Positive operators on three qubits: is AB + BA ≥ 0?

X, Y, Z are Pauli matrices, and a string is a product of them. Show that A and B are nonnegative, and decide whether AB + BA ≥ 0, as it would be for numbers.
  (a) A = 6 − 4X₁ + X₁X₃ − X₁Z₃; B = 6 + 4X₁ − 3Z₁X₂ − Y₁Y₂
  (b) A = 7 + 2X₁ + X₁X₃ − 3X₁Z₃; B = 6 − 3X₁ − 3Z₁X₂ + Y₁Y₂
  (c) A = 6 + 2X₁ + 2X₁X₃ − 3X₁Z₃; B = 7 + 2X₁ − 2Z₁X₂ + 4Y₁Y₂
  (d) A = 9 + 3X₁ + 2X₁X₃ − 4X₁Z₃; B = 7 − X₁ − 4Z₁X₂ + 2Y₁Y₂

Bounds are rounded outwards (lower ones down, upper ones up).

(a) A sum Σ aP of mutually anticommuting strings squares to Σ a², so it is at least −√(Σ a²). Splitting the terms into such groups,
  X₁X₃ − X₁Z₃ ≥ −√(1 + 1) = −√2
  −4X₁ ≥ −4
and A ≥ 2 − √2 ≥ 0.58. Likewise
  4X₁ − 3Z₁X₂ ≥ −√(16 + 9) = −5
  −Y₁Y₂ ≥ −1
and B ≥ 0. If A and B commuted, that would settle it. But AB − BA = −24iY₁X₂ + 8iZ₁Y₂ + 6iY₁X₂X₃ − 2iZ₁Y₂X₃ − 6iY₁X₂Z₃ + 2iZ₁Y₂Z₃.

Anticommuting pairs drop out of the symmetric product: AB + BA = 40 + 8X₃ + 12X₁X₃ − 8Z₃ − 12X₁Z₃ − 36Z₁X₂ − 12Y₁Y₂. The question is whether M = AB + BA = 40 + 4H is nonnegative, where H = 2X₃ + 3X₁X₃ − 2Z₃ − 3X₁Z₃ − 9Z₁X₂ − 3Y₁Y₂.

Take these blocks side by side (unnormalized, with Z = 1 on ↑):
  3|↑↑⟩ + 2|↑↓⟩ + 3|↓↑⟩ − 2|↓↓⟩ on sites 1 and 2, with ⟨X₁⟩ = 5/13, ⟨Y₁Y₂⟩ = ⟨Z₁X₂⟩ = 12/13
  5|↑⟩ − 2|↓⟩ on site 3, with ⟨X₃⟩ = −20/29, ⟨Z₃⟩ = 21/29
A term's mean is the product of its parts' means in the blocks. This gives ⟨H⟩ = 2·(−20/29) + 3·(5/13)·(−20/29) − 2·(21/29) − 3·(5/13)·(21/29) − 9·(12/13) − 3·(12/13) = −5857/377 ≤ −15.5358. Then ⟨M⟩ = 40 + 4·(−5857/377) = −8348/377 ≤ −22.1432, so the inequality is false. M's least eigenvalue (uncertified) is about −22.225.

(b) Grouping the terms,
  X₁X₃ − 3X₁Z₃ ≥ −√(1 + 9) = −√10
  2X₁ ≥ −2
and A ≥ 5 − √10 ≥ 1.83. Likewise
  −3X₁ − 3Z₁X₂ ≥ −√(9 + 9) = −3√2
  Y₁Y₂ ≥ −1
and B ≥ 5 − 3√2 ≥ 0.75. But AB − BA = 12iY₁X₂ + 4iZ₁Y₂ + 6iY₁X₂X₃ + 2iZ₁Y₂X₃ − 18iY₁X₂Z₃ − 6iZ₁Y₂Z₃.

Now AB + BA = 72 − 18X₁ − 6X₃ + 12X₁X₃ + 18Z₃ − 36X₁Z₃ − 42Z₁X₂ + 14Y₁Y₂. The question is whether M = AB + BA = 72 + 2H is nonnegative, where H = −9X₁ − 3X₃ + 6X₁X₃ + 9Z₃ − 18X₁Z₃ − 21Z₁X₂ + 7Y₁Y₂.

Take the state:
  |↑↑↑⟩ + 6|↑↑↓⟩ + |↑↓↑⟩ + 4|↑↓↓⟩ − |↓↑↑⟩ − 6|↓↑↓⟩ + |↓↓↑⟩ + 4|↓↓↓⟩ on sites 1, 2 and 3, with ⟨X₁⟩ = −10/27, ⟨X₃⟩ = ⟨X₁Z₃⟩ = 10/27, ⟨Z₃⟩ = ⟨Y₁Y₂⟩ = −25/27, ⟨X₁X₃⟩ = −2/27, ⟨Z₁X₂⟩ = 25/27
This gives ⟨H⟩ = −9·(−10/27) − 3·(10/27) + 6·(−2/27) + 9·(−25/27) − 18·(10/27) − 21·(25/27) + 7·(−25/27) = −1057/27 ≤ −39.1481. Then ⟨M⟩ = 72 + 2·(−1057/27) = −170/27 ≤ −6.2962, so the inequality is false. M's least eigenvalue is about −6.420.

(c) Grouping the terms,
  2X₁X₃ − 3X₁Z₃ ≥ −√(4 + 9) = −√13
  2X₁ ≥ −2
and A ≥ 4 − √13 ≥ 0.39. Likewise
  2X₁ + 4Y₁Y₂ ≥ −√(4 + 16) = −2√5
  −2Z₁X₂ ≥ −2
and B ≥ 5 − 2√5 ≥ 0.52. But AB − BA = 8iY₁X₂ + 16iZ₁Y₂ + 8iY₁X₂X₃ + 16iZ₁Y₂X₃ − 12iY₁X₂Z₃ − 24iZ₁Y₂Z₃.

Now AB + BA = 92 + 52X₁ + 8X₃ + 28X₁X₃ − 12Z₃ − 42X₁Z₃ − 24Z₁X₂ + 48Y₁Y₂. The question is whether M = AB + BA = 92 + 2H is nonnegative, where H = 26X₁ + 4X₃ + 14X₁X₃ − 6Z₃ − 21X₁Z₃ − 12Z₁X₂ + 24Y₁Y₂.

Take the state:
  2|↑↑↑⟩ + 6|↑↑↓⟩ + |↑↓↑⟩ + 2|↑↓↓⟩ − 2|↓↑↑⟩ − 6|↓↑↓⟩ + |↓↓↑⟩ + 2|↓↓↓⟩ on sites 1, 2 and 3, with ⟨X₁⟩ = ⟨Z₃⟩ = −7/9, ⟨X₃⟩ = ⟨Z₁X₂⟩ = 28/45, ⟨X₁X₃⟩ = −4/9, ⟨X₁Z₃⟩ = 29/45, ⟨Y₁Y₂⟩ = −28/45
This gives ⟨H⟩ = 26·(−7/9) + 4·(28/45) + 14·(−4/9) − 6·(−7/9) − 21·(29/45) − 12·(28/45) + 24·(−28/45) = −497/9 ≤ −55.2222. Then ⟨M⟩ = 92 + 2·(−497/9) = −166/9 ≤ −18.4444, so the inequality is false. M's least eigenvalue is about −18.820.

(d) Grouping the terms,
  2X₁X₃ − 4X₁Z₃ ≥ −√(4 + 16) = −2√5
  3X₁ ≥ −3
and A ≥ 6 − 2√5 ≥ 1.52. Likewise
  −X₁ − 4Z₁X₂ ≥ −√(1 + 16) = −√17
  2Y₁Y₂ ≥ −2
and B ≥ 5 − √17 ≥ 0.87. But AB − BA = 24iY₁X₂ + 12iZ₁Y₂ + 16iY₁X₂X₃ + 8iZ₁Y₂X₃ − 32iY₁X₂Z₃ − 16iZ₁Y₂Z₃.

Now AB + BA = 120 + 24X₁ − 4X₃ + 28X₁X₃ + 8Z₃ − 56X₁Z₃ − 72Z₁X₂ + 36Y₁Y₂. The question is whether M = AB + BA = 120 + 4H is nonnegative, where H = 6X₁ − X₃ + 7X₁X₃ + 2Z₃ − 14X₁Z₃ − 18Z₁X₂ + 9Y₁Y₂.

Take the state:
  2|↑↑↑⟩ + 7|↑↑↓⟩ + |↑↓↑⟩ + 3|↑↓↓⟩ − 2|↓↑↑⟩ − 7|↓↑↓⟩ + |↓↓↑⟩ + 3|↓↓↓⟩ on sites 1, 2 and 3, with ⟨X₁⟩ = −43/63, ⟨X₃⟩ = 34/63, ⟨Z₃⟩ = −53/63, ⟨X₁X₃⟩ = −22/63, ⟨X₁Z₃⟩ = 37/63, ⟨Y₁Y₂⟩ = −46/63, ⟨Z₁X₂⟩ = 46/63
This gives ⟨H⟩ = 6·(−43/63) − 34/63 + 7·(−22/63) + 2·(−53/63) − 14·(37/63) − 18·(46/63) + 9·(−46/63) = −2312/63 ≤ −36.6984. Then ⟨M⟩ = 120 + 4·(−2312/63) = −1688/63 ≤ −26.7936, so the inequality is false. M's least eigenvalue is about −27.383.